Casimir bounds for spins 1 on a polyhedron of 8 triangles and 8 quadrilaterals

All 14 sites have spin s = 1. H = Σ J Sᵢ·Sⱼ over 28 bonds:
J = 1 on the path 1–2–…–14, 1–3, 1–13, 2–4, 2–14, 3–11, 5–11, 5–14, 6–11, 6–14, 7–10, 8–10, 8–14, 9–12, 11–13, 12–14
Bound E₀, the lowest of its 4,782,969 energies, by splitting H into solvable pieces.

Bounds are rounded outwards (lower ones down, upper ones up). Gaps, the slack and its shares come from the printed numbers.

If H is a sum of pieces, E₀ is at least the sum of their lowest eigenvalues. S(A) sums the spins on the sites A, so S(A)² = Σ s(s+1) + 2Σ Sᵢ·Sⱼ. Two such spins of sizes a and b, coupled to c (written a ⊗ b → c), have S(A)·S(B) = [c(c+1) − a(a+1) − b(b+1)]/2. Images are under the 8 symmetries generated by (2 3)(8 10)(11 14), (1 9)(2 8)(3 10)(4 7)(5 6)(12 13) and (1 7)(2 8)(3 10)(4 9)(5 12)(6 13).

Minimizing each bond, E₀ ≥ −28×1×(1 + 1) = −56. That would need S₁₁·S(3,5,6,10,12,13) = −6×2 = −12, below its minimum −7.

A star is a site with some of its neighbours. A linear program shares the couplings among stars:
  0.5 S₁₁·S(3,5,6,10,12,13) ≥ −0.5×1×(6 + 1) = −3.5; likewise S₁₄·S(2,5,6,8,12,13)
  0.5 S₂·S(1,3,4,14) ≥ −0.5×1×(4 + 1) = −2.5; likewise S₃·S(1,2,4,11), S₈·S(7,9,10,14) and S₁₀·S(7,8,9,11)
  0.5 S₅·S(4,6,11,14) ≥ −0.5×1×(4 + 1) = −2.5; likewise S₆·S(5,7,11,14), S₁₂·S(9,11,13,14) and S₁₃·S(1,11,12,14)
  0.5 S₁·S(2,3,13) ≥ −0.5×1×(3 + 1) = −2; likewise S₄·S(2,3,5), S₇·S(6,8,10) and S₉·S(8,10,12)
Pairs in several pieces get their full J: 2×0.5 = 1 on 1–2, 1–13, 2–3, 2–14, 5–6, 5–11 (and pairs equivalent by symmetry). So E₀ ≥ −2×3.5 − 4×2.5 − 4×2.5 − 4×2 = −35. No weights do better: ⟨Sᵢ·Sⱼ⟩ = −1 on 1–2, 5–6, 5–11; −2 on 1–13; −1.5 on 2–3, 2–14 (and images) obeys all such inequalities at this energy. But it makes S(1,2,3)² = 6 + 2×(−2×1 − 1.5) = −1, below its minimum 0.

Adding triangles:
  S₁₁·S(3,5,6,10,12,13) ≥ −1×(6 + 1) = −7; likewise S₁₄·S(2,5,6,8,12,13)
  0.5 S₁·S(2,3,13) ≥ −0.5×1×(3 + 1) = −2; likewise S₄·S(2,3,5), S₇·S(6,8,10) and S₉·S(8,10,12)
  0.25 S(1,2,3)² ≥ 0; likewise S(2,3,4)², S(7,8,10)² and S(8,9,10)²
  0.5 S₅·S(4,6) ≥ −0.5×1×(2 + 1) = −1.5; likewise S₆·S(5,7), S₁₂·S(9,13) and S₁₃·S(1,12)
Pairs in several pieces get their full J: 2×0.5 = 1 on 1–2, 1–13, 2–3, 5–6 (and pairs equivalent by symmetry). Subtract the squares' s(s+1) terms, 3×2 = 6. So E₀ ≥ −2×7 − 4×2 − 4×1.5 − 6 = −34. Bicliques such as S(11,14)·S(5,6,12,13) gain nothing.

S(A)², S(B)² and S(A)·S(B) commute, so mixed pieces are solvable too, bonded or not:
  0.92 S₁₁·S(3,5,6,10,12,13) + 0.08 S(3,5,6,10,12,13)² is least at 1 ⊗ 5 → 4: 0.92×(−6) + 0.08×30 = −3.12 [2 images]
  −0.06 S(2,3)·S(5,6,11,13) + 0.01 S(2,3)² + 0.03 S(5,6,11,13)² is least at 2 ⊗ 2 → 4: −0.06×4 + 0.01×6 + 0.03×6 = 0 [8 images]
  −0.1 S₅·S(2,3,11,12,13) + 0.02 S(2,3,11,12,13)² is least at 1 ⊗ 2 → 3: −0.1×2 + 0.02×6 = −0.08 [8 images]
  −0.04 S(5,6)·S(2,3,8,14) + 0.02 S(5,6)² + 0.01 S(2,3,8,14)² is least at 2 ⊗ 4 → 6: −0.04×8 + 0.02×6 + 0.01×20 = 0 [8 images]
  −0.02 S(5,6)·S(2,12,13,14) + 0.005 S(5,6)² + 0.01 S(2,12,13,14)² is least at 0 ⊗ 0 → 0: −0.02×0 + 0.005×0 + 0.01×0 = 0 [8 images]
  S₁·S(2,3,13) + 0.17 S(2,3,13)² is least at 1 ⊗ 2 → 1: (−3) + 0.17×6 = −1.98 [4 images]
  −0.02 S₂·S₅ ≥ −0.02×1×1 = −0.02; likewise S₂·S₁₃, S₃·S₅, S₃·S₁₃, S₆·S₈, S₆·S₁₀, S₈·S₁₂ and S₁₀·S₁₂
  −0.24 S₂·S₈ ≥ −0.24×1×1 = −0.24; likewise S₃·S₁₀
  −0.08 S₂·S₁₀ ≥ −0.08×1×1 = −0.08; likewise S₃·S₈
Pairs in several pieces get their full J: 2×0.34 + 4×0.04 + 8×0.02 = 1 on 2–3; 0.34 + 0.16 + 2×0.04 + 0.02 − 2×0.02 − 3×0.04 − 4×0.06 − 2×0.1 = 0 on 2–5; 0.16 + 2×0.04 + 0.02 − 0.02 − 3×0.04 − 2×0.06 = 0 on 2–6; 0.16 + 4×0.02 − 0.24 = 0 on 2–8; 4×0.02 − 0.08 = 0 on 2–10; 2×0.04 + 2×0.02 − 2×0.06 = 0 on 2–11; 0.92 + 2×0.04 + 6×0.02 − 2×0.06 = 1 on 2–14; 2×0.16 + 4×0.06 + 8×0.04 + 4×0.02 + 4×0.01 = 1 on 5–6; 0.92 + 3×0.06 + 2×0.04 + 2×0.02 − 2×0.02 − 2×0.04 − 0.1 = 1 on 5–11; 2×0.16 + 4×0.06 − 8×0.02 − 4×0.1 = 0 on 5–12, 5–13 (and pairs equivalent by symmetry). Subtract the squares' s(s+1) terms, 5.96×2 = 11.92. So E₀ ≥ −2×3.12 − 8×0.08 − 4×1.98 − 8×0.02 − 2×0.24 − 2×0.08 − 11.92 = −27.52.

Any state's mean energy bounds E₀ from above. A collinear state with 2, 3, 5, 6, 8, 10, 12, 13 down frustrates 2–3, 5–6, 8–10, 12–13 and gives −24×1 + 4×1 = −20. In a coupled state Sᵢ acts as gᵢS(A) (projection theorem), with g = 1 at first. Joining A to B adds the energy K times the product S(A)·S(B), where K = Σ J gᵢgⱼ over the bonds between them:
  Align S(2,3,13) to 3: g = 1/3, inner bonds 1×1 = 1.
  Align S(6,8,10) to 3: g = 1/3, inner bonds 1×1 = 1.
  Align S(11,14) to 2: g = 1/2.
  S₁ with S(2,3,13), 1 ⊗ 3 → 2: product (6 − 2 − 12)/2 = −4, K = 3×1×(1/3) = 1, energy −4; g scales by (2 − 4)/6 = −1/3 and 4/3.
  S(1,2,3,13) with S₅, 2 ⊗ 1 → 3: product (12 − 6 − 2)/2 = 2, K = 0, energy 0; g scales by (6 + 2)/12 = 2/3 and 1/3.
  S(6,8,10) with S₇, 3 ⊗ 1 → 2: product (6 − 12 − 2)/2 = −4, K = 3×1×(1/3) = 1, energy −4; g scales by (12 − 4)/6 = 4/3 and −1/3.
  S(1,2,3,5,13) with S₄, 3 ⊗ 1 → 2: product (6 − 12 − 2)/2 = −4, K = 2×1×(8/27) + 1×(1/3) = 25/27, energy −100/27; g scales by (12 − 4)/6 = 4/3 and −1/3.
  S(6,7,8,10) with S₁₂, 2 ⊗ 1 → 3: product (12 − 6 − 2)/2 = 2, K = 0, energy 0; g scales by (6 + 2)/12 = 2/3 and 1/3.
  S(6,7,8,10,12) with S₉, 3 ⊗ 1 → 2: product (6 − 12 − 2)/2 = −4, K = 2×1×(8/27) + 1×(1/3) = 25/27, energy −100/27; g scales by (12 − 4)/6 = 4/3 and −1/3.
  S(1…5,13) with S(6…10,12), 2 ⊗ 2 → 4: product (20 − 6 − 6)/2 = 4, K = 2×1×(32/81)×(4/9) = 256/729, energy 1024/729; g scales by 1/2 and 1/2.
  S(1…10,12,13) with S(11,14), 4 ⊗ 2 → 2: product (6 − 20 − 6)/2 = −10, K = 8×1×(16/81)×(1/2) + 4×1×(2/9)×(1/2) = 100/81, energy −1000/81.
So E₀ ≤ 2×1 − 2×4 − 2×100/27 + 1024/729 − 1000/81 < −24.348, with S = 2.

method | certified E₀ | relative gap to −25.245
28 bonds | ≥ −56.000 | 122%
+ 218 stars | ≥ −35.000 | 39%
+ 8 triangles | ≥ −34.000 | 35%
+ 21 bicliques | ≥ −34.000 | 35%
50 pieces as above | ≥ −27.520 | 9.0%
best mixed pieces found on pairs, ≤ 6 connected sites, stars or bicliques (0.4 s) | ≥ −27.259 | 8.0%
SDP, ⟨O†O⟩ ≥ 0 for O linear in the spins (22 moments, <0.1 s) | ≥ −40.001 | 58%
SDP, O quadratic (683 moments, 0.7 s) | ≥ −25.457 | 0.84%
collinear | ≤ −20.000 | 21%
coupled | ≤ −24.348 | 3.6%
matrix-product state (80 multiplets kept, S = 2, 2 s) | ≤ −25.245 | 0

Uncertified ⟨Sᵢ·Sⱼ⟩, averaged over images, in the matrix-product state (coupled state in brackets): −1.255 (−1.259) on 1–2, −1.374 (−1.333) on 1–13, 0.958 (1.000) on 2–3, −1.120 (−0.988) on 2–14, 0.798 (0.702) on 5–6, −1.093 (−1.049) on 5–11. The last split's slack, −25.245 + 27.52 = 2.275, divides among its pieces by how far their means in that state (from unrounded correlations) exceed their minima:
piece | mean | minimum | share with images
−0.1 S₅·S(2,3,11,12,13) + 0.02 S(2,3,11,12,13)² | −0.011 | −0.08 | 24%
−0.04 S(5,6)·S(2,3,8,14) + 0.02 S(5,6)² + 0.01 S(2,3,8,14)² | 0.060 | 0 | 21%
−0.06 S(2,3)·S(5,6,11,13) + 0.01 S(2,3)² + 0.03 S(5,6,11,13)² | 0.049 | 0 | 17%
S₁·S(2,3,13) + 0.17 S(2,3,13)² | −1.892 | −1.98 | 15%
−0.02 S(5,6)·S(2,12,13,14) + 0.005 S(5,6)² + 0.01 S(2,12,13,14)² | 0.032 | 0 | 11%
−0.24 S₂·S₈ | −0.190 | −0.24 | 4%
0.92 S₁₁·S(3,5,6,10,12,13) + 0.08 S(3,5,6,10,12,13)² | −3.073 | −3.12 | 4%
−0.08 S₂·S₁₀ | −0.060 | −0.08 | 2%
−0.02 S₂·S₅ | −0.019 | −0.02 | <0.5%
Rounding makes the shares total 98%.